Choosing N-representability conditions beyond P, Q and G: 6 electrons in 7 orbitals of the singlet [B][GeH3] with its B–Ge bond stretched to 4.35 Å

The singlet BGeH₃ (SMILES [B][GeH3]), with its B–Ge bond stretched from 1.96 to 4.35 Å. Its heavy atoms lie along y. Bond lengths in Å: Ge–H4 1.50. We keep 6 electrons in 7 localized RHF/def2-SVP orbitals, and freeze the other 34. Filled in the mean field: 1 = σ(B–Ge), 2 = σ(Ge–H4), 3 = s(B). Empty: 4 = px(B), 5 = pz(B), 6 = σ*(B–Ge), 7 = σ*(Ge–H4).

H = Σ h_pq E_pq + ½ Σ (pq|rs)(E_pq E_rs − δ_qr E_ps), where E_pq = a_p†a_q + b_p†b_q, and a and b annihilate up and down electrons. Our bounds are for this finite model, defined by these rounded integrals, with h_pq = h_qp, (pq|rs) = (qp|rs) = (rs|pq) and all others zero. Repulsion integrals under 3 were replaced by their mean field. All energies are in millihartree.
h11 = −1472, h22 = −1717, h33 = −1690, h44 = −1463, h55 = −1463, h66 = −1445, h77 = −1092, h12 = −106, h13 = −40, h16 = −32, h17 = −66, h23 = 10, h26 = 22, h27 = 30, h36 = −50, h47 = 3, h57 = 5, h67 = 44
(11|11) = 306, (11|22) = 223, (11|33) = 229, (11|44) = 223, (11|55) = 223, (11|66) = 272, (11|77) = 242, (22|22) = 558, (22|33) = 109, (22|44) = 109, (22|55) = 109, (22|66) = 184, (22|77) = 470, (33|33) = 473, (33|44) = 458, (33|55) = 458, (33|66) = 342, (33|77) = 111, (44|44) = 481, (44|55) = 431, (44|66) = 326, (44|77) = 112, (55|55) = 481, (55|66) = 326, (55|77) = 112, (66|66) = 320, (66|77) = 192, (77|77) = 442
(12|12) = 12, (13|13) = 25, (14|14) = 7, (15|15) = 7, (16|16) = 108, (17|17) = 20, (26|26) = 12, (27|27) = 111, (34|34) = 96, (35|35) = 96, (36|36) = 61, (45|45) = 25, (46|46) = 16, (56|56) = 16, (67|67) = 12
(11|12) = 9, (11|13) = 12, (11|16) = −42, (11|23) = −3, (11|26) = −11, (11|27) = 31, (11|36) = 19, (22|12) = 39, (22|13) = 6, (22|16) = −72, (22|17) = 35, (22|26) = 39, (22|27) = −93, (22|36) = 11, (22|67) = −31, (33|12) = −19, (33|13) = −9, (33|16) = 128, (33|26) = −33, (33|27) = 7, (33|36) = −10, (33|67) = 5, (44|12) = −18, (44|16) = 118, (44|26) = −30, (44|27) = 7, (44|36) = 3, (44|67) = 5, (55|12) = −18, (55|16) = 118, (55|26) = −30, (55|27) = 7, (55|36) = 3, (55|67) = 5, (66|12) = −5, (66|13) = 6, (66|16) = 44, (66|26) = −20, (66|27) = 18, (66|36) = 13, (66|67) = 3, (77|12) = 29, (77|13) = 6, (77|16) = −82, (77|17) = 20, (77|26) = 31, (77|27) = −69, (77|36) = 12, (77|67) = −21
(12|16) = −19, (12|17) = 12, (12|27) = 4, (12|67) = −8, (13|23) = −5, (13|36) = 39, (14|46) = 10, (15|56) = 10, (16|26) = −14, (16|27) = −15, (16|36) = −3, (16|67) = 3, (17|26) = −3, (17|67) = −13, (23|36) = −8, (26|27) = −17, (27|67) = 15, (34|46) = 5, (35|56) = 5

How cheaply can we bound the energy E of the lowest singlet to within 1.5? The variational 2-RDM (two-electron reduced density matrix) lower bound, or bootstrap, is a semidefinite program. Its unknowns are the one- and two-body moments (expectation values), and it minimizes ⟨H⟩ under conditions that the true state meets. The moments that it finds, the minimizer, need not be those of any state. They can be taken real, and averaged over spin rotations. We start with the sum rules ⟨N⟩ = 6, ⟨E_pq N⟩ = 6⟨E_pq⟩ and ⟨S²⟩ = 0, and with ⟨O†O⟩ ≥ 0 for every O that removes two electrons (the P condition), adds two (Q) or moves one (G). At each step we try further conditions, going on to larger ones, up to a limit, if none gains much. We shortlist them by their results, and from that list keep the cheapest that meets the target, or else the cheapest that gains at least two thirds as much as the best.

For orbital 1, say, α1 = a1†a1, β1 = b1†b1, α1′ = 1 − α1, n1 = E11, m1 = 2 − n1, S1 is its spin, and z1 and s1 project on zero and single occupation. A configuration lists the number of electrons in each orbital. The upper bound comes from a truncated configuration-interaction (CI) trial state, here CI with at most two singly occupied orbitals, at −6351.31. Its main configurations, with their weights rounded down, are 2220000 72.9%, 0220020 14.2%, 1220010 3.0%, 2200200 2.2%, 2202000 2.2%, 1120020 1.9%. We build several such states with the help of full CI, which is affordable here, and pick one with a small error. Full CI also guides the search, by showing how much is left to gain. Numbers are computed in floating point unless they are called proved. Proved bounds are rounded outwards. Unproved energies and gains can be off by 1 in their last digit, as we round them so that they add up. Working uses the printed numbers, an expectation value given without working uses the unrounded moments, and a 0 may be a small number rounded.

Step 1. P, Q and G give −6358.46, which leaves a gap of 7.15. We show a few of the moments, rounded, in units of 10⁻⁴. We mostly pick ones that differ a lot from the trial state's, or that a test below depends on.
moment | meaning | trial state | minimizer
n4 | electrons in px(B) | 590 | 997
n5 | electrons in pz(B) | 590 | 1004
z3 | s(B) empty | 607 | 803
m1m3 | holes in σ(B–Ge) times holes in s(B) | 459 | 1361
S1·S3 | spin correlation of σ(B–Ge) and s(B) | −20 | −125
E61 | an electron from σ(B–Ge) to σ*(B–Ge) | 1181 | 695
E63² | a pair from s(B) to σ*(B–Ge) | −711 | −1541
Against the trial state, the minimizer changes the terms of H that move no electrons by +15.8. Among the others, it saves most on moving an electron from σ(B–Ge) to σ*(B–Ge) (−8.0), then a pair from s(B) to σ*(B–Ge) (−5.1), then a pair from s(B) to px(B) (−4.4).
With K = n4 + n5 + n6 + n7 electrons excited, ⟨K(K − 1)⟩/⟨K⟩ would be 1 for double excitations alone. It is 1.14 in the trial state and 1.45 in the minimizer, whose excitations come in larger bunches.

To find the numbered tests, we scan thousands of simple inequalities at the minimizer, and pick a few that it breaks, favouring short ones with a large estimated gain.

(1) X = β1′ + β2′ + β3′ − α3′ − β7 takes integer values, so X(X − 1) ≥ 0.
⟨½X(X − 1)⟩ = ⟨α3′ + β7 + β1′β2′ − β1′α3′ + β1′β3′ − β1′β7 − β2′α3′ + β2′β3′ − β2′β7 − α3′β3′ + α3′β7 − β3′β7⟩ = 845 + 127 + 21 − 382 + 299 − 74 − 115 + 101 − 122 − 803 + 32 − 35 = −106, which is impossible. The trial state gives 1.9.

(2) W = S1·S3 − S3·S6 vanishes unless s(B) has an unpaired electron. If only orbital 1 has one too, W ≥ −¾, and if only 6 has, W ≥ −¼. If both have, W is 0 in the quartet and ±½√3 in the doublets. So, rounding down, W ≥ −⅞ s3.
⟨⅞ s3 + S1·S3 − S3·S6⟩ = ⅞(84) + (−125) − 42 = −93.5, which is impossible. The trial state gives 10.4.

Erdahl's T1 condition is ⟨O†O + OO†⟩ ≥ 0 for any sum O of products of three annihilators. The three-body terms cancel. T2 is like T1, but for products of a creator followed by two annihilators. Braces limit O to some orbitals. Three sets in braces give the orbitals for each of O's three factors. Doublet or quartet limits O to that spin. We can ask that a few orbitals have a positive reduced density matrix, with only the electron numbers and spins that the other orbitals can complete. Its higher moments are new unknowns, shared with any other condition on those orbitals.
A condition's cost is its number of Lagrange multipliers: one for an equation or inequality, and r(r + 1)/2 for each spin block with r rows, which makes 3724 for P, Q and G. Its least eigenvalue is that of its matrix at the current minimizer, in the moments' units, with a row for each distinct product of operators. Its gain is the rise in the bound when we add it and solve again. A density matrix has a row for each allowed state. Higher moments are chosen to make the least eigenvalue as large as possible, even where kept conditions share them.
To search for good orbitals for a type of condition, we estimate the gains of many choices, solve with up to three of the most promising, and list the best. Other candidates may just take the orbitals of a numbered test. In all we solve with 11 conditions, and list 6.
condition | cost | least eigenvalue | gain
(1) alone | 1 | – | 1.06
doublet T1 on {1,2}{1,6}{6,7} | 78 | −97 | 1.25
density matrix of {1,3,6} | 105 | −26 | 1.82
T1 on {2,6}{1,2,7}{1,6,7} | 181 | −119 | 2.00
doublet T2 on {1,3,6}†{1,3}{3,6} | 231 | −265 | 1.34
quartet T2 on {1,3,6,7} | 300 | −274 | 1.85
We keep the density matrix of {1,3,6}, and the gap falls to 5.33.

Step 2.
moment | meaning | trial state | minimizer
m3 | holes in s(B) | 1244 | 1541
m1n7 | holes in σ(B–Ge) times electrons in σ*(Ge–H4) | 69 | 323
m2m3 | holes in σ(Ge–H4) times holes in s(B) | 57 | 396
n6n7 | electrons in σ*(B–Ge) times electrons in σ*(Ge–H4) | 82 | 332
E63² | a pair from s(B) to σ*(B–Ge) | −711 | −1408

(3) This tests the amplitude for moving an electron from σ(B–Ge) to σ(Ge–H4) with the T2 operators u = b6†a2a7, v = b6†a1a7 and w = b7†a2a6, writing (u,v) for ⟨u†v + vu†⟩.
(u,u) = ⟨α2β6′α7 + α2′β6α7′⟩ = ⟨α7 + α2′β6 − α2′α7 − β6α7⟩ = 120 + 126 − 116 − 88 = 42
(v,v) = ⟨α1β6′α7 + α1′β6α7′⟩ = ⟨α7 + α1′β6 − α1′α7 − β6α7⟩ = 120 + 1569 − 77 − 88 = 1524
(w,w) = ⟨α2α6β7′ + α2′α6′β7⟩ = ⟨α6 − α2′α6 + α2′β7 − α6β7⟩ = 1853 − 140 + 113 − 88 = 1738
(u,v) = ⟨−a2†a1β6 + a2†a1α7⟩ = −402 + 12 = −390
(u,w) = ⟨−a7†b7†b6a6⟩ = −134
(v,w) = 0
For O = 12u + 3v + w, (O,O) = 144(42) + 9(1524) + 1738 + 72(−390) + 24(−134) + 6(0) = −9794, which is impossible. The trial state gives 1689.

(4) X = α1′ + α2′ − β7 takes integer values, so X(X − 1) ≥ 0.
⟨½X(X − 1)⟩ = ⟨β7 + α1′α2′ − α1′β7 − α2′β7⟩ = 120 + 14 − 84 − 113 = −63, which is impossible. The trial state gives 1.8.

We solve with 12 conditions, and list 8.
condition | cost | least eigenvalue | gain
(4) alone | 1 | – | 0.64
(3) with any coefficients | 6 | −64 | 0.59
T1 on {1}{7}{1,2} | 7 | −66 | 0.71
(4) for every choice of orbitals | 105 | – | 0.64
density matrix of {1,2,7} | 105 | −4.3 | 1.01
doublet T1 on {1,7}{6,7}{1,2,6} | 120 | −74 | 1.23
T2 on {6,7}†{1,2}{6,7} | 172 | −65 | 0.68
T1 on {1,2,6,7} | 220 | −75 | 1.57
We keep doublet T1 on {1,7}{6,7}{1,2,6}, and the gap falls to 4.10.

Step 3.
moment | meaning | trial state | minimizer
m3 | holes in s(B) | 1244 | 1523
z3 | s(B) empty | 607 | 743
m1n7 | holes in σ(B–Ge) times electrons in σ*(Ge–H4) | 69 | 136
m2m3 | holes in σ(Ge–H4) times holes in s(B) | 57 | 369
E63² | a pair from s(B) to σ*(B–Ge) | −711 | −1324

(5) This tests the amplitude for moving an electron from σ(Ge–H4) to s(B) with the T1 operators u = a1a2a7 and v = a1a3a7.
(u,u) = ⟨α1α2α7 + α1′α2′α7′⟩ = ⟨α7 + α1′α2′ − α1′α7 − α2′α7⟩ = 101 + 28 − 36 − 100 = −7, which is already impossible
(v,v) = ⟨α1α3α7 + α1′α3′α7′⟩ = ⟨α7 + α1′α3′ − α1′α7 − α3′α7⟩ = 101 + 110 − 36 − 29 = 146
(u,v) = ⟨−a3†a2α1′ + a3†a2α7⟩ = −(−39) + 3 = 42
For O = 5u − v, (O,O) = 25(−7) + 146 − 10(42) = −449, which is impossible. The trial state gives 176. Mixing in 449/625 ≈ 72% of the trial state would repair it, so alone it can close at most that much of the gap.

(6) This tests the amplitude for moving an electron from σ(Ge–H4) to s(B) with the T2 operators u = b3†a1a3, v = b3†a2a3 and w = b2†a1a3.
(u,u) = ⟨α1α3β3′ + α1′α3′β3⟩ = ⟨β3′ + α1′α3′ − α1′β3′ − α3′β3′⟩ = 762 + 110 − 125 − 743 = 4
(v,v) = ⟨α2α3β3′ + α2′α3′β3⟩ = ⟨β3′ + α2′α3′ − α2′β3′ − α3′β3′⟩ = 762 + 90 − 94 − 743 = 15
(w,w) = ⟨α1β2′α3 + α1′β2α3′⟩ = ⟨β2′ − α1′β2′ + α1′α3′ − β2′α3′⟩ = 248 − 127 + 110 − 94 = 137
(u,v) = ⟨−a2†a1α3′ + a2†a1β3′⟩ = −55 + 68 = 13
(u,w) = ⟨−b3†b2 + b3†b2α1′ + b3†b2α3′⟩ = −(−44) + (−74) + (−10) = −40
(v,w) = ⟨−a1†b3†b2a2⟩ = 23
For O = 4u − 3v + w, (O,O) = 16(4) + 9(15) + 137 − 24(13) + 8(−40) − 6(23) = −434, which is impossible. The trial state gives 218.

We solve with 19 conditions, and list 11.
condition | cost | least eigenvalue | gain
(5) alone | 1 | – | 0.06
T1 on {1}{7}{2,3} | 13 | −17 | 0.09
T2 on {2,3}†{3}{1,2} | 46 | −19 | 0.05
density matrix of {1,2,3} | 105 | −4.3 | 0.12
T1 on {1,2,6,7} | 220 | −14 | 0.34
T1 on {1}{2,3,6,7}{1,2,3,6,7} | 231 | −28 | 0.33
quartet T2 on {1,2,6,7} | 300 | −27 | 0.34
doublet T2 on {1,3,6,7}†{7}{1,2,3} | 300 | −49 | 0.10
density matrices of {1,2,3}, {1,2,6} and {1,2,7} | 315 | −4.3 | 0.56
quartet T2 on {1,3,6}†{1,3,6,7}{2,3,6,7} | 465 | −49 | 0.43
T1 on {1,2,3,6}{1,3,6,7}{1,3,6,7} | 721 | −45 | 0.93
We keep T1 on {1,2,3,6}{1,3,6,7}{1,3,6,7}, and the gap falls to 3.17.

Step 4.
moment | meaning | trial state | minimizer
n4 | electrons in px(B) | 590 | 780
n5 | electrons in pz(B) | 590 | 787
m3n4 | holes in s(B) times electrons in px(B) | 1179 | 1461
m3n5 | holes in s(B) times electrons in pz(B) | 1179 | 1465
E43² | a pair from s(B) to px(B) | −3322 | −3648
Against the trial state, the minimizer changes the terms of H that move no electrons by +7.2. Among the others, it saves most on moving a pair from s(B) to px(B) (−3.1), then a pair from s(B) to pz(B) (−3.1), then a pair from s(B) to σ*(B–Ge) (−2.4).

(7) X = β4 + β5 + α6 − α3′ takes integer values, so X(X − 1) ≥ 0.
⟨½X(X − 1)⟩ = ⟨α3′ − α3′β4 − α3′β5 − α3′α6 + β4β5 + β4α6 + β5α6⟩ = 729 − 366 − 368 − 125 + 27 + 36 + 54 = −13, which is impossible. The trial state gives 0.

T2′ extends T2 by letting each of its two squares add its own single annihilators, on any of the same orbitals, to O.
We solve with 25 conditions, and list 10.
condition | cost | least eigenvalue | gain
(7) alone | 1 | – | 0.02
density matrix of {2,6,7} | 105 | −0.75 | 0.15
T1 on {1,2,6,7} | 220 | −9.8 | 0.18
quartet T2 on {1,4,5,6} | 300 | −32 | 0.27
density matrices of {1,2,6}, {1,4,5} and {2,6,7} | 315 | −1.8 | 0.34
doublet T2 on {2,3,6}†{3,6}{1,2,3} | 561 | −23 | 0.02
T2′ on {1,4,5} | 606 | −21 | 0.09
T1 on {1,3,4,5,6} | 875 | −39 | 0.28
density matrix of {3,4,5,6} | 902 | −1.3 | 1.48
T2′ on {1,3,6}†{1,3,6}{1,2,3,6} | 1602 | −32 | 0.15
We keep the density matrix of {3,4,5,6}, and the gap falls to 1.69.

Step 5.
moment | meaning | trial state | minimizer
m2m3 | holes in σ(Ge–H4) times holes in s(B) | 57 | 243
S1·S5 | spin correlation of σ(B–Ge) and pz(B) | 0 | −38
E61 | an electron from σ(B–Ge) to σ*(B–Ge) | 1181 | 1096
E61n5 | an electron from σ(B–Ge) to σ*(B–Ge), times electrons in pz(B) | 70 | −56
E51E65 | electrons from σ(B–Ge) to pz(B) and from pz(B) to σ*(B–Ge) | −35 | −101

(8) This tests the amplitude for moving an electron from σ(B–Ge) to σ*(B–Ge) with the T2 operators u = b6†a1a6, v = b4†a4a6, w = b5†a5a6 and x = b6†a2a6.
(u,u) = ⟨α1α6β6′ + α1′α6′β6⟩ = ⟨α6 − α1′α6 + α1′β6 − α6β6⟩ = 25
(v,v) = ⟨α4β4′α6 + α4′β4α6′⟩ = ⟨β4 − α4β4 + α4α6 − β4α6⟩ = 14
(w,w) = ⟨α5β5′α6 + α5′β5α6′⟩ = ⟨β5 − α5β5 + α5α6 − β5α6⟩ = 35
(x,x) = ⟨α2α6β6′ + α2′α6′β6⟩ = ⟨α6 − α2′α6 + α2′β6 − α6β6⟩ = 180
(u,v) = ⟨−a4†b6†b4a1⟩ = 18
(u,w) = ⟨−a5†b6†b5a1⟩ = 43
(u,x) = ⟨a2†a1α6 − a2†a1β6⟩ = 52
(v,w) = ⟨−a4†b5†b4a5⟩ = 0
(v,x) = ⟨−a4†b6†b4a2⟩ = −9
(w,x) = ⟨−a5†b6†b5a2⟩ = −19
For O = 3u − 2v − 2w − x, (O,O) = 9(25) + 4(14) + 4(35) + 180 − 12(18) − 12(43) − 6(52) + 8(0) + 4(−9) + 4(−19) = −555, which is impossible. The trial state gives 92.

We solve with 14 conditions, and list 8.
condition | cost | least eigenvalue | gain
(8) alone | 1 | – | 0.16
(8) with any coefficients | 10 | −32 | 0.17
doublet T1 on {1,2,6,7} | 210 | −8.5 | 0.13
T1 on {1,2,6,7} | 220 | −8.5 | 0.13
density matrices of {1,2,6}, {1,4,5} and {2,6,7} | 315 | −2.4 | 0.30
density matrices of {1,2,6}, {1,2,7}, {2,3,6} and {2,6,7} | 420 | −2.4 | 0.36
T1 on {1,2,3,6,7} | 875 | −10 | 0.18
density matrix of {1,2,3,6} | 902 | −1.4 | 0.66
We keep the density matrices of {1,2,6}, {1,4,5} and {2,6,7}, and the gap falls to 1.39.

These five additions cost 2163, and meet the target. Leaving out each addition in turn would lose 0.33, 0.00, 0.38, 1.44 and 0.30. So doublet T1 on {1,7}{6,7}{1,2,6}, the costliest that the target can spare, could now be dropped, which would save 120 and leave a gap of 1.39. For comparison, P, Q and G would leave 3.62 with all of T1 at a cost of 6958, or 0.34 with all of T2′ at a cost of 74781.

For the conditions that we kept, the Lagrange multipliers write H as a constant plus terms with nonnegative expectation values (a sum-of-squares certificate, too long to print). Rounding them and the trial state, checking in exact arithmetic and rounding the result outwards proves −6352.71 ≤ E ≤ −6351.31.
Evaluating the certificate in the trial state shows where the remaining gap is, rounded so as to add up: 0.12 in P, 0.43 in Q, 0.31 in G, 0.05 in the density matrix of {1,3,6}, 0.24 in T1 on {1,2,3,6}{1,3,6,7}{1,3,6,7}, 0.05 in the density matrix of {3,4,5,6} and 0.19 in the density matrices of {1,2,6}, {1,4,5} and {2,6,7}. The other condition has under 0.01. Full CI gives −6351.60, so 0.29 of the gap is the trial state's own error.